Which solvable potential comes closest to the Deutsch potential?

In the continuum in three dimensions, H = −½∇² + V(r) in atomic units, with V(r) = −(1 − e^(−r))/r. With n radial nodes, bound the levels (n = 0, ℓ = 0), (n = 0, ℓ = 1), (n = 1, ℓ = 0) and (n = 1, ℓ = 1) by pointwise comparison with solvable potentials. Errors, in brackets, are relative to the binding energy.

Bounds are rounded outwards (lower ones down, upper ones up). Errors and the gap come from the printed numbers.

Let U be V plus the centrifugal term. If U − W ≥ c everywhere, min–max puts each level above c plus W's level, and U − W ≤ c puts it below. Each c is proved in interval arithmetic, for rounded parameters. Only some of the forms tried are listed. On each side the last is the best, leaving aside any that barely improves on a simpler one. Errors are measured from the middle of the node count's interval.

For n = 0, ℓ = 0, U = −(1 − e^(−r))/r, and a validated node count gives −0.2563 < E < −0.2562.
- The Coulomb form, W = ½[s(s − 1)/r² − b/r], has the level ½[−b²/(2n + 2s)²]. With s = 1 and b = 1.1: W = −0.55/r and U − W ≥ −0.1583, tightest at r ≈ 1.8. Adding ½[−(1.1/2)²] ≈ −0.1513 gives E ≥ −0.310 (21%).
- The Pöschl–Teller form, W = ½[α²s(s − 1)/sinh²(αr) − α²b(b + 1) sech²(αr)], has the level ½[−α²(b − s − 2n)²] if b > s + 2n. With α = 0.45, s = 0.9 and b = 1.73: W = −0.0091125/sinh²(0.45r) − 0.478193625 sech²(0.45r) and U − W ≥ −0.2013, tightest at r ≈ 0.82 and 3.1. Adding ½[−(0.45·0.83)²] ≈ −0.0698 gives E ≥ −0.272 (6.1%).
- From below, the search found no gain from moving s away from 1 in the Coulomb form.
- Pöschl–Teller, with α = 0.28, s = 1 and b = 3.37: W = −0.57729448 sech²(0.28r) and U − W ≤ 0.0002, tightest at r ≈ 2.3 and ∞. Adding ½[−(0.28·2.37)²] ≈ −0.22018 gives E ≤ −0.219 (15%).
- Kratzer, with s = 1.63 and b = 2.26: W = 0.51345/r² − 1.13/r and U − W ≤ 0.0083, tightest at r ≈ 1.5 and 7.7. Adding ½[−(2.26/3.26)²] ≈ −0.240299 gives E ≤ −0.231 (9.9%).
- The trigonometric Rosen–Morse form, W = ½[s(s − 1)α²/sin²(αr) − bα cot(αr)], has the level ½[−b²/(2n + 2s)² + α²(n + s)²] inside a wall at π/α. With α = 0.27, s = 1.34 and b = 1.44: W = 0.01660662/sin²(0.27r) − 0.1944 cot(0.27r) and U − W ≤ −0.1618, tightest at r ≈ 0.90 and 3.6. Adding ½[0.3618² − (1.44/2.68)²] ≈ −0.0789 gives E ≤ −0.240 (6.3%).
The gap is 12%. This is how far the two best curves lie from U:
r | 0.64 | 1.4 | 2.5 | 4.2 | 6.3
probability inside r | 2% | 16% | 49% | 85% | 98%
Pöschl–Teller, below | 0.0102 | 0.0126 | 0.0039 | 0.0094 | 0.0495
trigonometric Rosen–Morse, above | 0.0247 | 0.0087 | 0.0050 | 0.0022 | 0.0390

For n = 0, ℓ = 1, U = −(1 − e^(−r))/r + 1/r², and a validated node count gives −0.11335 < E < −0.11334.
- Coulomb, with s = 2 and b = 1.86: W = 1/r² − 0.93/r and U − W ≥ −0.01313, tightest at r ≈ 4.3. Adding ½[−(1.86/4)²] ≈ −0.10811 gives E ≥ −0.1213 (7.0%).
- Pöschl–Teller, with α = 0.23, s = 1.59 and b = 2.64: W = 0.024812745/sinh²(0.23r) − 0.25417392 sech²(0.23r) and U − W ≥ −0.08917, tightest at r ≈ 2.4 and 6.7. Adding ½[−(0.23·1.05)²] ≈ −0.02916 gives E ≥ −0.1184 (4.5%).
- The oscillator form, W = ½[s(s − 1)/r² + b²r²], has the level ½[b(4n + 2s + 1)]. With s = 2 and b = 0.0624: W = 1/r² + 0.00194688r² and U − W ≤ −0.2357, tightest at r ≈ 6.3. Adding ½[0.0624·5] ≈ 0.1560 gives E ≤ −0.079 (30%).
- Pöschl–Teller, with α = 0.15, s = 2 and b = 4.87: W = 0.0225/sinh²(0.15r) − 0.321602625 sech²(0.15r) and U − W ≤ 0.0001, tightest at r ≈ 5.1 and ∞. Adding ½[−(0.15·2.87)²] ≈ −0.0927 gives E ≤ −0.092 (19%).
- Kratzer, with s = 2.34 and b = 2.35: W = 1.5678/r² − 1.175/r and U − W ≤ 0.01394, tightest at r ≈ 1.7 and 5.8. Adding ½[−(2.35/4.68)²] ≈ −0.12607 gives E ≤ −0.1121 (1.1%).

For n = 1, ℓ = 0, U = −(1 − e^(−r))/r, and a validated node count gives −0.09003 < E < −0.09002.
- Coulomb, with s = 1 and b = 1.86: W = −0.93/r and U − W ≥ −0.01313, tightest at r ≈ 4.3. Adding ½[−(1.86/4)²] ≈ −0.10811 gives E ≥ −0.1213 (35%).
- Pöschl–Teller, with α = 0.26, s = 0.82 and b = 3.39: W = −0.00498888/sinh²(0.26r) − 0.50301498 sech²(0.26r) and U − W ≥ −0.0942, tightest at r ≈ 0.86 and 8.0. Adding ½[−(0.26·0.57)²] ≈ −0.01098 gives E ≥ −0.1052 (17%).
- Oscillator, with s = 1 and b = 0.0234: W = 0.00027378r² and U − W ≤ −0.12271, tightest at r ≈ 12. Adding ½[0.0234·7] ≈ 0.08190 gives E ≤ −0.0408 (55%).
- Pöschl–Teller, with α = 0.091, s = 1 and b = 6.53: W = −0.20359211145 sech²(0.091r) and U − W ≤ 0.00023, tightest at r ≈ 8.4 and ∞. Adding ½[−(0.091·3.53)²] ≈ −0.05159 gives E ≤ −0.0513 (43%).
- Kratzer, with s = 1.6 and b = 2.2: W = 0.48/r² − 1.1/r and U − W ≤ 0.00522, tightest at r ≈ 9.5. Adding ½[−(2.2/5.2)²] ≈ −0.08950 gives E ≤ −0.0842 (6.5%).

For n = 1, ℓ = 1, U = −(1 − e^(−r))/r + 1/r², and a validated node count gives −0.05200 < E < −0.05199.
- Pöschl–Teller, with α = 0.14, s = 1.31 and b = 4.18: W = 0.00397978/sinh²(0.14r) − 0.21219352 sech²(0.14r) and U − W ≥ −0.05048, tightest at r ≈ 2.6 and 14. Adding ½[−(0.14·0.87)²] ≈ −0.00742 gives E ≥ −0.0579 (11%).
- Coulomb, with s = 2 and b = 2: W = 1/r² − 1/r and U − W ≥ 0, tightest at r = ∞. Adding ½[−(2/6)²] ≈ −0.05556 gives E ≥ −0.0556 (6.9%).
- Oscillator, with s = 2 and b = 0.0108: W = 1/r² + 0.00005832r² and U − W ≤ −0.07328, tightest at r ≈ 21. Adding ½[0.0108·9] ≈ 0.04860 gives E ≤ −0.0246 (53%).
- Pöschl–Teller, with α = 0.053, s = 2 and b = 8.64: W = 0.002809/sinh²(0.053r) − 0.1169802432 sech²(0.053r) and U − W ≤ 0.00003, tightest at r ≈ 15 and ∞. Adding ½[−(0.053·4.64)²] ≈ −0.03024 gives E ≤ −0.0302 (42%).
- Kratzer, with s = 2.28 and b = 2.17: W = 1.4592/r² − 1.085/r and U − W ≤ 0.00394, tightest at r ≈ 11. Adding ½[−(2.17/6.56)²] ≈ −0.05471 gives E ≤ −0.0507 (2.5%).

By these comparisons, the step from (n = 0, ℓ = 1) up to (n = 1, ℓ = 0) is between 0.006 and 0.035, which proves their order.